Spin-3/2 Ising model on the kagome lattice, with J₁, h and D

The infinite kagome lattice consists of the integer points (x, y) with x and y not both even, with metric R² = x² + xy + y². Each site has a doubled spin S = ±1 or ±3, and H = Σ J SᵢSⱼ + Σ D Sᵢ² − Σ h Sᵢ, counting each pair once, with couplings labelled by symmetry class.

class | R² | example | pairs per site
1 | 1 | (1,0) to (0,1) | 2

Bound the ground-state energy per site, E₀, for (J₁, h, D) = (1, 12, 1), (1, 7, 1), (1, 1, 1) and (−3, 1, 2).

With spatial averages M = ⟨S⟩, Q = ⟨S²⟩ and C = ⟨SᵢSⱼ⟩, the energy per site is E = 2J₁C₁ − hM + DQ. An inequality that holds in every state of a small cluster can be averaged over all the cluster's symmetry images. That makes it a linear constraint on these moments in any configuration, periodic or not. Below, a, b, c, … are the values on a cluster's sites, in order, and brackets give the classes of their pairs. Each step adds a constraint that the last optimum violates, and minimizes E again. The steps were picked from a wider search, with the final certificate known.

For (1, 12, 1), E = −12M + Q + 2C₁. Term by term, E ≥ −53 at the moments (M, Q, C₁) = (3, 1, −9).
On the site a (1,0), ⟨(a−2)²⟩ = 4 − 4M + Q ≥ 1, as the sum is odd, so L₁ = 3 − 4M + Q ≥ 0. It was −8 at the last optimum; now linear programming gives E ≥ −45 at (3, 9, −9).
On (1,0), (0,1) [in class 1], (a+b−3)² ≥ 1 gives L₂ = 4 − 6M + Q + C₁ ≥ 0. It was −14; now E ≥ −17 at (3, 9, 5).
On the sites of L₂, −3a − 3b + ab ≥ −9 in all 4² states, so L₃ = 9 − 6M + C₁ ≥ 0. It was −4; now E ≥ −13 at (2, 5, 3).
On the equilateral triangle a (1,0), b (0,1), c (1,1) [all pairs in class 1], (a+b+c−6)² ≥ 1 gives L₄ = 35 − 36M + 3Q + 6C₁ ≥ 0. It was −4; now E ≥ −35/3 at (7/3, 19/3, 5).
The certificate is E + 35/3 = (1/3)L₄, in which no term is negative. From above, a search of periodic cells suggests S = −1 where y ≡ 0 mod 2; otherwise S = +3 (3-site cell). Per cell SᵢSⱼ sums to 6 over 6 pairs, and the moments are (5/3, 19/3, 1), so E₀ = −35/3.
Relative to the ordering energy (a uniformly random configuration’s energy minus this one’s), 5 + 35/3 = 50/3, the gap went 248%, 200%, 32%, 8.0%, 0, and dropping one constraint reopens it to 8.0% (L₄). In this structure (1,0) and its periodic copies can each change at no cost, and no two share a term, so the residual entropy is at least (1/3) ln 2 per site.

For (1, 7, 1), E = −7M + Q + 2C₁. With L₁ to L₄, E ≥ −115/9 at (−2/9, 11/3, −9).
On the sites of L₂, (a+b−1)² ≥ 1 gives L₅ = −2M + Q + C₁ ≥ 0. It was −44/9; now E ≥ −9 at (0, 9, −9).
On the sites of L₄, (a+b+c−2)² ≥ 1 gives L₆ = 1 − 4M + Q + 2C₁ ≥ 0. It was −8; now E ≥ −5 at (4/3, 11/3, 1/3).
On the sites of L₄, (a+b+c−4)² ≥ 1 gives L₇ = 5 − 8M + Q + 2C₁ ≥ 0. It was −4/3; now E ≥ −4 at (1, 1, 1).
The certificate is E + 4 = (1/4)L₆ + (3/4)L₇. Take S = −3 where x ≡ 0 mod 2; otherwise S = +3 (3-site cell). Per cell SᵢSⱼ sums to −18 over 6 pairs, and the moments are (1, 9, −3), so E₀ = −4.
Relative to the ordering energy, 5 + 4 = 9, the gap went 98%, 56%, 11%, 0, and dropping one constraint reopens it to 19% (L₆) or 11% (L₇).

For (1, 1, 1), E = −M + Q + 2C₁. With L₁ to L₇, E ≥ −10 at (−3, 1, −7).
On the sites of L₂, (a+b+1)² ≥ 1 gives L₈ = 2M + Q + C₁ ≥ 0. It was −12; now E ≥ −4 at (−1, 9, −7).
On the sites of L₄, (a+b+c)² ≥ 1 gives L₉ = −1 + 3Q + 6C₁ ≥ 0. It was −16; now E ≥ 0 at (1/3, 1, −1/3).
The certificate is E = (1/4)L₆ + (1/4)L₉. Take S = −3 at (1,1); S = +3 at (1,0); otherwise S = +1, with periods (2,0), (0,2) (3-site cell). Per cell SᵢSⱼ sums to −18 over 6 pairs, and the moments are (1/3, 19/3, −3), so E₀ = 0.
Relative to the ordering energy, 5, the gap went 200%, 80%, 0, and dropping one constraint reopens it to 6.7% (L₆) or 80% (L₉).

For (−3, 1, 2), E = −M + 2Q − 6C₁. With L₁ to L₉, E ≥ −53 at (1, 1, 9).
On the sites of L₂, (a−b+1)² ≥ 1 gives L₁₀ = Q − C₁ ≥ 0. It was −8; now E ≥ −39 at (3, 9, 9).
The certificate is E + 39 = 2L₁₀ + (3 − M) + 4(9 − C₁). Take S = +3 everywhere. Per cell SᵢSⱼ sums to 54 over 6 pairs, which matches the optimum, so E₀ = −39.
Relative to the ordering energy, 10 + 39 = 49, the gap went 29%, 0, and dropping one constraint reopens it to 29% (L₁₀). For general couplings the multipliers are D on L₁₀, h on (3 − M) and −2J₁ − D on (9 − C₁). Varying D alone, the proof holds for 0 ≤ D ≤ 6.

The searches whose results were kept took 0.1 s.